Bounds on the spread of a π₂ hole in 3-fluoropyrrole

3-Fluoropyrrole, C₄H₄FN, is the planar ring NH–CH–C(F)–CH–CH, numbered 1 to 5 in that order, with F6 on C3. The ring atoms lie on a circle in the yz plane, with z pointing from its centre to N1 and numbers increasing from +z towards +y, and outside bonds are radial. It has N1–C2 = 1.37, C2–C3 = 1.38, C3–C4 = 1.42, C4–C5 = 1.39, C5–N1 = 1.37, C3–F6 = 1.33, N–H = 1.01 and C–H = 1.09 Å. Ĥ is the Coulomb Hamiltonian of 8 π electrons (36 more are frozen) in 6 orbitals: π₁² π₂² π₃² π₄² of Hartree–Fock (RHF) in cc-pVDZ, and the 2 virtual π combinations closest to the STO-3G space. Its rounded integrals define a finite-basis problem, not the continuum one. Energies are in eV, with totals counted from E(RHF) = −307.674 Eh. The Fock levels are π₁ −18.56 (83% on F6), π₂ −15.56 (49% on N1), π₃ −9.51 (40% on C4), π₄ −8.22 (40% on C2), π₅ 7.58 (34% on C5) and π₆ 9.76 (38% on C3). Percentages are uncertified weights of orbitals on atoms and, below, of vectors in excitations i → a of the RHF determinant (only the largest are listed).

ψ is the lowest of 105 ¹A′ states (in Cs). An electron is suddenly removed from π₂. Bound the probability F(t) that the ion is left less than t above ψ, from k Lanczos steps on the normalized hole state. Their diagonal and off-diagonal elements a_k and b_k are fixed by its first 2k energy moments (ψ comes from an untimed, verified diagonalization). Bounds are rounded outwards. Widths are taken from the printed bounds; other table entries, intermediate steps and diagnostics use unrounded values.

The π₂ spin orbital has occupation 0.9930, and its hole spreads over 210 ²A″ states with mean a₁ = 15.663, against Koopmans' 15.56. The variance, b₁² = 3.797², is 28% π₂ π₃ → π₅, 22% π₃² → π₅ and 15% π₄² → π₅. By Cantelli, F(12) ≤ 3.797²/(3.797² + 3.663²) ≈ 0.518 and F(24) ≥ 8.337²/(3.797² + 8.337²) ≈ 0.828.

With a₂ = 25.378 and b₂ = 9.249, the orthonormal polynomials at t = 18 are p₁ = 2.337/3.797 = 0.6155 and p₂ = (−7.378×0.6155 − 3.797)/9.249 = −0.9015. So a line at 18 can hold at most 1/(1 + 0.6155² + 0.9015²) ≈ 0.457. It does so when the Lanczos matrix is extended to 3×3 with the diagonal element 18 − 9.249×0.6155/(−0.9015) ≈ 24.3, which gives the rounded weights 0.5219 at 12.8, 0.4563 at 18 and 0.0218 at 34.5. By the Chebyshev–Markov–Stieltjes inequalities, its weight below t, without and with that line, encloses the true one: F(18) is in [0.521, 0.979]. No gap is needed.

The chain goes on with (a, b) = (36.3, 13.6), (40.3, 11.8), …, and 32 steps take 4 ms. The table bounds F(t), and its last row the most that any cell of a fine partition of the energy axis can hold:
t | k = 1 | k = 2 | k = 4 | k = 8 | k = 16 | k = 32
12 | [0, 0.518] | [0, 0.345] | [0, 0.157] | [0, 0.082] | [0.001, 0.003] | [0.001, 0.002]
14 | [0, 0.840] | [0, 0.828] | [0.026, 0.777] | [0.143, 0.715] | [0.584, 0.625] | [0.613, 0.614]
15 | [0, 0.971] | [0.015, 0.945] | [0.276, 0.830] | [0.430, 0.755] | [0.607, 0.639] | [0.613, 0.614]
16 | [0.007, 1] | [0.168, 0.964] | [0.455, 0.869] | [0.543, 0.797] | [0.611, 0.694] | [0.613, 0.628]
17 | [0.110, 1] | [0.368, 0.973] | [0.552, 0.909] | [0.598, 0.854] | [0.626, 0.799] | [0.693, 0.747]
18 | [0.274, 1] | [0.521, 0.979] | [0.615, 0.946] | [0.639, 0.921] | [0.689, 0.872] | [0.744, 0.782]
20 | [0.566, 1] | [0.698, 0.988] | [0.720, 0.981] | [0.772, 0.970] | [0.835, 0.956] | [0.920, 0.928]
24 | [0.828, 1] | [0.841, 1] | [0.900, 0.991] | [0.932, 0.981] | [0.949, 0.973] | [0.963, 0.966]
any one line | ≤ 1 | ≤ 0.94 | ≤ 0.76 | ≤ 0.67 | ≤ 0.62 | ≤ 0.62

Diagonalization (uncertified) finds the main lines 0.61 at 13.36 (58% π₂ hole), 0.058 at 16.46 (38% π₃ π₄ → π₅), 0.048 at 17.52 (73% π₁ hole) and 0.15 at 18.99 (30% π₃ π₄ → π₆). The widest interval left, at t = 17, is 0.52 eV from the line at 17.52. By k = 32, at least 38% of the π₂ hole is provably outside its strongest line.

For each hole, the same bounds on F at a window's two ends bound the weight in it:
hole | occupation | a₁ | b₁ | k | heaviest Ritz line | window | weight in it
π₁ | 0.999 | 18.57 | 3.70 | 32 | 0.764 at 17.51 | 16 to 20 | [0.927, 0.935]
π₂ | 0.993 | 15.66 | 3.80 | 32 | 0.612 at 13.36 | 11 to 15 | [0.612, 0.613]
π₃ | 0.982 | 9.90 | 3.45 | 32 | 0.939 at 9.10 | 7 to 11 | [0.939, 0.940]
π₄ | 0.969 | 8.83 | 2.83 | 32 | 0.949 at 8.23 | 6 to 10 | [0.949, 0.950]